14 spin-polarized electrons on Haldane's sphere at 2l = 38 with Coulomb repulsion

N = 14 spin-polarized electrons share the 39 orbitals of one Landau level on a sphere, a finite shell with l = 19. That is one flux quantum below the value 2l = 3 N − 3 of Laughlin's ν = 1/3 state. With n_m the number of pairs of angular momentum 2l − m (m odd), and Haldane's pseudopotentials V_m as coefficients,
H = 0.4569 n₁ + 0.2894 n₃ + 0.231 n₅ + 0.1994 n₇ + 0.1792 n₉ + 0.1649 n₁₁ + 0.1543 n₁₃ + 0.1461 n₁₅ + 0.1397 n₁₇ + 0.1344 n₁₉ + 0.1302 n₂₁ + 0.1268 n₂₃ + 0.124 n₂₅ + 0.1217 n₂₇ + 0.1198 n₂₉ + 0.1184 n₃₁ + 0.1174 n₃₃ + 0.1167 n₃₅ + 0.1163 n₃₇.
These are the rounded values for 1/r (in units of e²/εℓ) in the n = 0 Landau level, with r the chord in magnetic lengths ℓ and radius √19. There is no neutralizing background. Bound the ground-state energy E.

Bounds are rounded outwards (lower ones down, upper ones up), and the certificate's constant down. Gaps come from the printed numbers, and the shares of the excess are rounded to sum to 100%.

The 19 numbers n_m ≥ 0 sum to 91. Spread evenly over the pair states they give 18.375, the mean energy of all 1.5×10¹⁰ states. The occupations 100000011111100000000000011111100000001 of the L_z orbitals give E ≤ 17.077. An unrestricted determinant (0.4 s) gives E ≤ 16.823. Gaps to the best upper bound are given as shares of the 1.552 gained below that mean.

Minimizing ⟨H⟩ over mean n_m, under conditions that every state obeys, bounds E from below. The rank-k density multipole has the square G_k = 14 + 2 Σ R_k(m) n_m ≥ 0, where the 6j symbol in R_k(m) = 39(−1)^m{19 19 38−m; 19 19 k} makes it a polynomial in x = (38 − m)(39 − m)/760 − 1: R₁ = x, R₂ = (2280 x² + 3 x − 760)/1517.
With G₁ alone, the minimum 14.510 has n₁₁ ≈ 44.25 and n₁₃ ≈ 46.75, where R₁ ≈ −0.005, −0.145 and G₁ = 0. Dually, with rounded multipliers, every V_m ≥ 0.1653 + 0.0760 R₁, and Σ R_k n_m ≥ −7, so E ≥ 91·0.1653 − 7·0.0760 ≥ 14.510.
With G₁ and G₂ alone, the minimum 15.553 has n₇ ≈ 31.47, n₉ ≈ 37.45 and n₃₇ ≈ 22.08, where R₂ ≈ −0.360, −0.469, 0.992 and G₁ = G₂ = 0. Dually, again with rounded multipliers, every V_m ≥ 0.1814 + 0.1013 R₁ + 0.0361 R₂, so E ≥ 91·0.1814 − 7·0.1374 ≥ 15.545.
With G₁, …, G₃ alone, the minimum 16.103 has n₅ ≈ 31.02, n₇ ≈ 17.08, n₂₁ ≈ 27.21 and n₂₃ ≈ 15.69, where R₃ ≈ −0.447, −0.391, 0.366, 0.228 and G₁ = G₂ = G₃ = 0.
With G₁, …, G₄ alone, the minimum 16.266 has n₃ ≈ 3.69, n₅ ≈ 35.46, n₁₇ ≈ 38.10, n₁₉ ≈ 4.68 and n₃₇ ≈ 9.06, where R₄ ≈ −0.435, −0.262, −0.094, −0.287, 0.974 and G₁ = G₂ = G₃ = G₄ = 0.
Each row gives the bound, and the multipole that its minimum violates most, both from unrounded n_m.
conditions | E ≥ | gap | worst multipole | time
G_k, k ≤ 1 | 14.510 | 149% | G₂ = −74 | <1 ms
G_k, k ≤ 2 | 15.553 | 82% | G₃ = −70 | 1 ms
G_k, k ≤ 3 | 16.103 | 46% | G₄ = −36 | 2 ms
G_k, k ≤ 4 | 16.266 | 36% | G₁₁ = −22 | 3 ms
G_k, k ≤ 5 | 16.307 | 33% | G₁₆ = −13 | 3 ms
G_k, k ≤ 6 | 16.307 | 33% | G₁₆ = −13 | 4 ms
G_k, k ≤ 8 | 16.308 | 33% | G₉ = −14 | 7 ms
G_k, k ≤ 10 | 16.310 | 33% | G₁₆ = −9.0 | 10 ms
G_k, k ≤ 12 | 16.310 | 33% | G₁₆ = −9.0 | 10 ms
G_k, k ≤ 16 | 16.311 | 33% | G₁₇ = −6.6 | 30 ms
G_k, k ≤ 20 | 16.314 | 33% | G₃₀ = −1.7 | 60 ms
G_k, k ≤ 28 | 16.314 | 33% | G₃₀ = −1.7 | 0.2 s
G_k, k ≤ 38 | 16.314 | 33% | all ≥ 0 | 0.2 s
Onsager's choice, subtracting the potential's own multipole expansion, gives 13.561 (gap 210%).

A rounded certificate for the full linear program subtracts
0.07255 G₁ + 0.04537 G₂ + 0.02381 G₃ + 0.00953 G₄ + 0.00227 G₅ + 0.00021 G₈ + 0.0001 G₉ + 0.00029 G₁₅ + 0.00064 G₁₆ + 0.0008 G₁₇ + 0.0006 G₁₈ + 0.00039 G₁₉ + 0.00016 G₂₀ + 0.00004 G₃₀
from H, leaving the constant −2.19464 and pair energies ≥ 0.20339. So E ≥ 91·0.20339 − 2.19464 ≥ 16.313. The best trial state's excess of 0.510 over that sits, by unrounded values, in n₁ (34%), G₂ (18%), G₃ (18%), G₄ (11%), G₁ (10%) and G₅ (3%), with the other 6% in smaller terms. The unrounded certificate, which isn't printed, proves the stronger 16.314.

For cubic O, O†O + OO† has no three-body part, so it constrains the n_m too. Its positivity for O = a†a†a† (T1: 53 blocks up to 7×7, 0.1 s) gives 16.316 (gap 33%). Adding O = a†a†a (T2: 57 blocks up to 19×19, 0.4 s) gives 16.418 (gap 26%). In all, 16.418 ≤ E ≤ 16.823, with the lower bound from the run with T2, whose own certificate isn't printed.

The mean n_m for m ≤ 19 at each optimum, and the structure factor from all the unrounded n_m (uncertified):
m | x | spread evenly | linear program | + T1, T2 | best trial
1 | 0.85 | 9.21 | 0 | 0.00 | 2.62
3 | 0.66 | 8.72 | 7.13 | 13.42 | 10.53
5 | 0.48 | 8.23 | 27.75 | 12.48 | 12.37
7 | 0.31 | 7.74 | 2.15 | 7.54 | 7.71
9 | 0.14 | 7.25 | 0 | 5.04 | 4.79
11 | −0.01 | 6.75 | 0.05 | 5.38 | 5.41
13 | −0.14 | 6.26 | 5.43 | 6.57 | 7.18
15 | −0.27 | 5.77 | 21.29 | 7.18 | 7.78
17 | −0.39 | 5.28 | 6.13 | 6.77 | 6.83
19 | −0.50 | 4.79 | 1.97 | 5.77 | 5.25
G_k/14 for k = 1, …, 12, linear program: 0, 0, 0, 0, 0, 2.46, 3.25, 0, 0, 0.60, 1.40, 0.73.
+ T1, T2: 0.00, 0.02, 0.07, 0.19, 0.49, 1.72, 1.61, 1.26, 1.10, 0.99, 0.88, 0.77.
Best trial: 0.05, 0.15, 0.27, 0.41, 0.53, 1.41, 1.58, 0.81, 0.87, 0.87, 0.88, 0.82.

Adding ⟨H⟩ ≤ 16.823 and extremizing each quantity proves that every ground state has ⟨n₁⟩ ≤ 4.72, 2.08 ≤ ⟨n₃⟩ ≤ 20.01, 2.28 ≤ ⟨G₇⟩ ≤ 43.06 and G₁ ≤ 5.33. As L(L + 1) = 380 G₁, its angular momentum is L ≤ 44, out of a possible 175.